Two-electron density-matrix bounds for triplet SiC at 3.4 Å, (8e, 8o)

The bond is stretched from 1.72 to 3.4 Å. H is the Coulomb Hamiltonian of 8 electrons in the 8 natural orbitals of a ³A₂ CASSCF/cc-pVDZ solution, with 6 inner orbitals (4 a₁, 1 b₁, 1 b₂) kept full. This finite model is defined by its integrals in double precision, and its lower bounds say nothing about the continuum.

Orbitals (C2v labels; main atomic weights):
1 (a₁): σ; Si 3s 86%, C 2s 14%
2 (a₁): σ*; C 2s 85%, Si 3s 14%
3 (a₁): σ; C 2p 51%, Si 3p 48%
4 (b₂): C 2pπ
5 (b₁): Si 3pπ
6 (a₁): σ*; Si 3p 51%, C 2p 48%
7 (b₁): C 2pπ
8 (b₂): Si 3pπ

The determinant Φ with occupations |22211000⟩ and unpaired spins up lies at −326.4261 hartree. E is H's lowest triplet eigenvalue, in millihartree (mEh) from there, and −E will be called the correlation energy. How closely does each positivity condition bound E, and what does it forbid?

Energy bounds are rounded outwards (lower ones down, upper ones up). The gaps and percentages that follow come from the printed numbers, and are rounded down where marked ≥.

⟨H⟩ is linear in the one- and two-electron density matrices (the moments), so its minimum under conditions that every state obeys is a lower bound, here certified in interval arithmetic. The minimizing moments are called the optimum. With annihilators a, occupations n = a†a and their total N, ⟨B†B⟩ ≥ 0 for any linear combination B of monomials aa (D), a†a† (Q) or a†a (G). For aaa (T1) or a†aa (T2), the three-electron terms cancel in ⟨B†B + BB†⟩ ≥ 0. With S_z = S = 1, the sum rules are ⟨X(N↑ − 5)⟩ = ⟨X(N↓ − 3)⟩ = ⟨XS₊⟩ = 0 for X = 1 or a†a. They fix 10 ↑↑, 15 ↑↓ and 3 ↓↓ electron pairs, and 3, 15 and 10 hole pairs. The 876 distinct moments fill blocks of these sizes.
operators | A₁ | A₂ | B₁ | B₂
D, Q, ΔS_z = 0 | 24 | 8 | 16 | 16
D, Q, ΔS_z = ±1 | 8 | 4 | 8 | 8
G, ΔS_z = 0 | 48 | 16 | 32 | 32
G, ΔS_z = ±1 | 24 | 8 | 16 | 16
T1, ΔS_z = ±1/2 | 64 | 48 | 56 | 56
T1, ΔS_z = ±3/2 | 12 | 16 | 14 | 14
T2, ΔS_z = ±1/2 | 224 | 144 | 184 | 184
T2, ΔS_z = ±3/2 | 64 | 48 | 56 | 56

H couples Φ by V = 21 mEh to a function with occupations |22111100⟩ that lies Δ = 16 above it, so those two alone reach about Δ/2 − √(V² + Δ²/4) = −14. Full CI (584 ³A₂ functions) gives a state Ψ with the leading weights |22211000⟩ 0.502, |22111100⟩ 0.282, |22011200⟩ 0.169, |20211020⟩ 0.0086, |02211002⟩ 0.0066, |20111120⟩ 0.0049 and occupations 1.960, 1.953, 1.346, 1.000, 0.998, 0.650, 0.048, 0.045. With such a weight, Φ may lie well above the Hartree–Fock determinant, which would make relative gaps look smaller. Another triplet lies only about 20 mEh higher, so an optimum may resemble a mixture of states more than Ψ. Ψ proves E ≤ −136.539 and is numerically exact, so a lower bound's gap to that is its own slack. Among cheaper upper bounds, CISD (91 functions) gives −120.5, CISDT (280 functions) gives −129.1 and CISDTQ (496 functions) gives −136.18, with excitations counted by orbital occupations.

In the ladder, Pauli caps each spin orbital at one electron. An eigenvalue is the least value of a condition's mean square over B with coefficients of norm 1, and the last column has those below −10⁻⁵ of the next two conditions, at each optimum.
conditions | E ≥ | gap | gap over −E | seconds | eigenvalues
D | −4873 | 4736.461 | 3469% | 0.4 | Q −3.0, G −13
D+Pauli | −3736 | 3599.461 | 2636% | 0.5 | Q −1.0, G −5.5
DQ | −2191 | 2054.461 | 1505% | 0.4 | G −2.2, T1 −0.38
DG | −193.5 | 56.961 | 42% | 0.7 | Q −0.098, T1 −0.11
DQG | −154.62 | 18.081 | 13% | 0.8 | T1 −0.032, T2 −0.042
DQG+T1 | −143.84 | 7.301 | 5.3% | 1.3 | T2 −0.022
DQG+T2 | −138.105 | 1.566 | 1.1% | 7.0 | T1 −0.010
DQG+T1+T2 | −137.111 | 0.572 | 0.42% | 9.5 | –

D alone lets orbital 2 [σ*] hold 3.95 electrons, and Pauli closes 24% of the D gap.

The D+Pauli optimum violates Q, for example on orbitals 2 [σ*] and 8 [Si 3pπ]. For B = a†₂↑a†₈↑, B†B = (1−n₂↑)(1−n₈↑) = 1 − n₂↑ − n₈↑ + n₂↑n₈↑ has the mean 0.020 in Ψ, but −0.999 in that optimum. In all, Q closes 43% of the D+Pauli gap. Imposing this inequality alone gains next to nothing. All of Q on these 2 orbitals gives E ≥ −3719, or 1.1% of the gain from Q.

The DQ optimum violates G, for example on orbitals 4 [C 2pπ] and 8 [Si 3pπ]. For B = a†₄↑a₈↓, B†B = (1−n₄↑)n₈↓ = n₈↓ − n₄↑n₈↓ has the mean 0.003 in Ψ, but −1.497 in that optimum. In all, G closes 99.1% of the DQ gap. Imposing this inequality alone gives E ≥ −2179, or 0.6% of the gain from G. All of G on these 2 orbitals gives E ≥ −2156, or 1.7% of that gain.

The DG optimum violates Q, for example on orbitals 1 [σ] and 5 [Si 3pπ]. Take B₁ = a†₁↑a†₁↓ and B₂ = a†₅↑a†₅↓.
rounded mean of | Ψ | DG
B₁†B₁ = (1−n₁↑)(1−n₁↓) = 1 − n₁↑ − n₁↓ + n₁↑n₁↓ | 0.014 | 0.037
B₂†B₂ = (1−n₅↑)(1−n₅↓) = 1 − n₅↑ − n₅↓ + n₅↑n₅↓ | 0.002 | 0.014
B₁†B₂ = a₁↓a₁↑a†₅↑a†₅↓ = a†₅↑a†₅↓a₁↓a₁↑ | 0.000 | −0.058
In the last column the cross term's size exceeds the Cauchy–Schwarz limit √(0.037×0.014) = 0.023. For B = B₁ + B₂, ⟨B†B⟩ = 0.037 + 0.014 − 2×0.058 = −0.065, against 0.016 in Ψ. In all, Q closes 68% of the DG gap. Imposing this 2×2 block alone gives E ≥ −192.8, or 1.8% of the gain from Q. All of Q on these 2 orbitals gives E ≥ −192.8, or 1.8% of that gain.

The DQG optimum violates T1, for example on orbitals 4, 7 [C 2pπ]. For B = a₇↑a₄↓a₄↑ (braces are anticommutators), {B†, B} = n₄↑n₄↓n₇↑ + (1−n₄↑)(1−n₄↓)(1−n₇↑) = 1 − n₄↑ − n₄↓ − n₇↑ + n₄↑n₄↓ + n₄↑n₇↑ + n₄↓n₇↑ has the rounded mean 0.000 in Ψ, but −0.024 in that optimum. In all, T1 closes 60% of the DQG gap. Imposing this inequality alone gives E ≥ −154.37, or 2.3% of the gain from T1. All of T1 on these 2 orbitals gives E ≥ −154.37, or 2.3% of that gain.

The DQG optimum violates T2, for example on orbitals 3 [σ], 4 [C 2pπ] and 6 [σ*]. Take B₁ = a†₄↓a₆↓a₆↑ and B₂ = a†₄↑a₆↑a₃↑.
rounded mean of | Ψ | DQG
{B₁†, B₁} = (1−n₄↓)n₆↑n₆↓ + n₄↓(1−n₆↑)(1−n₆↓) = n₄↓ − n₄↓n₆↑ − n₄↓n₆↓ + n₆↑n₆↓ | 0.177 | 0.167
{B₂†, B₂} = n₃↑(1−n₄↑)n₆↑ + (1−n₃↑)n₄↑(1−n₆↑) | 0.158 | 0.114
{B₁†, B₂} = −[n₆↑ + (1−n₆↑)]a†₄↑a†₆↓a₄↓a₃↑ = −a†₄↑a†₆↓a₄↓a₃↑ | −0.166 | −0.152
In the last column the cross term's size exceeds the Cauchy–Schwarz limit √(0.167×0.114) = 0.138. For B = B₁ + B₂, ⟨B†B + BB†⟩ = 0.167 + 0.114 − 2×0.152 = −0.023, against 0.003 in Ψ. In all, T2 closes 91% of the DQG gap. Imposing this 2×2 block alone gives E ≥ −154.53, or 0.5% of the gain from T2. All of T2 on these 3 orbitals gives E ≥ −154.51, or 0.7% of that gain.

The DQG+T1 optimum violates T2, for example on orbitals 2 [σ*] and 4 [C 2pπ]. Take B₁ = n₂↑a₄↓, B₂ = n₂↓a₄↓ and B₃ = a†₂↑a₄↑a₂↓.
rounded mean of | Ψ | DQG+T1
{B₁†, B₁} = n₂↑n₄↓ + n₂↑(1−n₄↓) = n₂↑ | 0.977 | 0.964
{B₂†, B₂} = n₂↓n₄↓ + n₂↓(1−n₄↓) | 0.976 | 0.964
{B₃†, B₃} = (1−n₂↑)n₂↓n₄↑ + n₂↑(1−n₂↓)(1−n₄↑) | 0.006 | 0.000
{B₁†, B₂} = n₂↑n₂↓n₄↓ + n₂↑n₂↓(1−n₄↓) = n₂↑n₂↓ | 0.971 | 0.957
{B₁†, B₃} = −a†₂↑a†₄↓a₂↑a†₂↑a₄↑a₂↓ = −a†₂↑a†₄↓a₄↑a₂↓ | 0.000 | −0.009
{B₂†, B₃} = −a†₂↑a₄↑a₂↓a†₂↓a†₄↓a₂↓ = a†₂↑a†₄↓a₄↑a₂↓ | 0.000 | 0.009
For B = B₁ − B₂ + B₃, the last column gives ⟨B†B + BB†⟩ = 0.964 + 0.964 + 0.000 − 2×0.957 − 2×0.009 − 2×0.009 = −0.022, against 0.017 in Ψ. In all, T2 closes 92% of the DQG+T1 gap. Imposing this 3×3 block alone gives E ≥ −143.54, or 4.5% of the gain from T2. All of T2 on these 2 orbitals gives E ≥ −143.48, or 5.3% of that gain.

The optima's moments, here and above, are uncertified. In this selection, n with no arrow counts both spins, and S is an orbital's spin.
rounded mean of | Ψ | DQG+T1+T2 | DQG+T1 | DQG | DQ
n₁ | 1.960 | 1.958 | 1.949 | 1.919 | 1.000
n₂ | 1.953 | 1.950 | 1.928 | 1.892 | 1.000
n₃ | 1.346 | 1.338 | 1.258 | 1.283 | 1.000
n₄ | 1.000 | 0.994 | 0.964 | 0.963 | 1.000
n₅ | 0.998 | 0.996 | 0.969 | 0.988 | 1.000
n₆ | 0.650 | 0.642 | 0.589 | 0.581 | 1.000
n₇ | 0.048 | 0.074 | 0.246 | 0.274 | 1.000
n₈ | 0.045 | 0.049 | 0.097 | 0.100 | 1.000
a†₆↑a†₆↓a₃↓a₃↑ | −0.303 | −0.297 | −0.254 | −0.263 | −0.987
a†₇↑a†₇↓a₂↓a₂↑ | −0.128 | −0.125 | −0.123 | −0.153 | −0.073
a†₈↑a†₈↓a₁↓a₁↑ | −0.113 | −0.112 | −0.113 | −0.144 | 0.038
S₃·S₆ | 0.073 | 0.071 | 0.057 | 0.055 | 0.742
S₄·S₅ | −0.045 | −0.046 | −0.057 | −0.087 | 0.063

So −137.111 ≤ E ≤ −136.539. CISD provably holds at least 120.5/154.62 ≥ 77.9% of the correlation energy by DQG, and 120.5/137.111 ≥ 87.8% by DQG+T1+T2.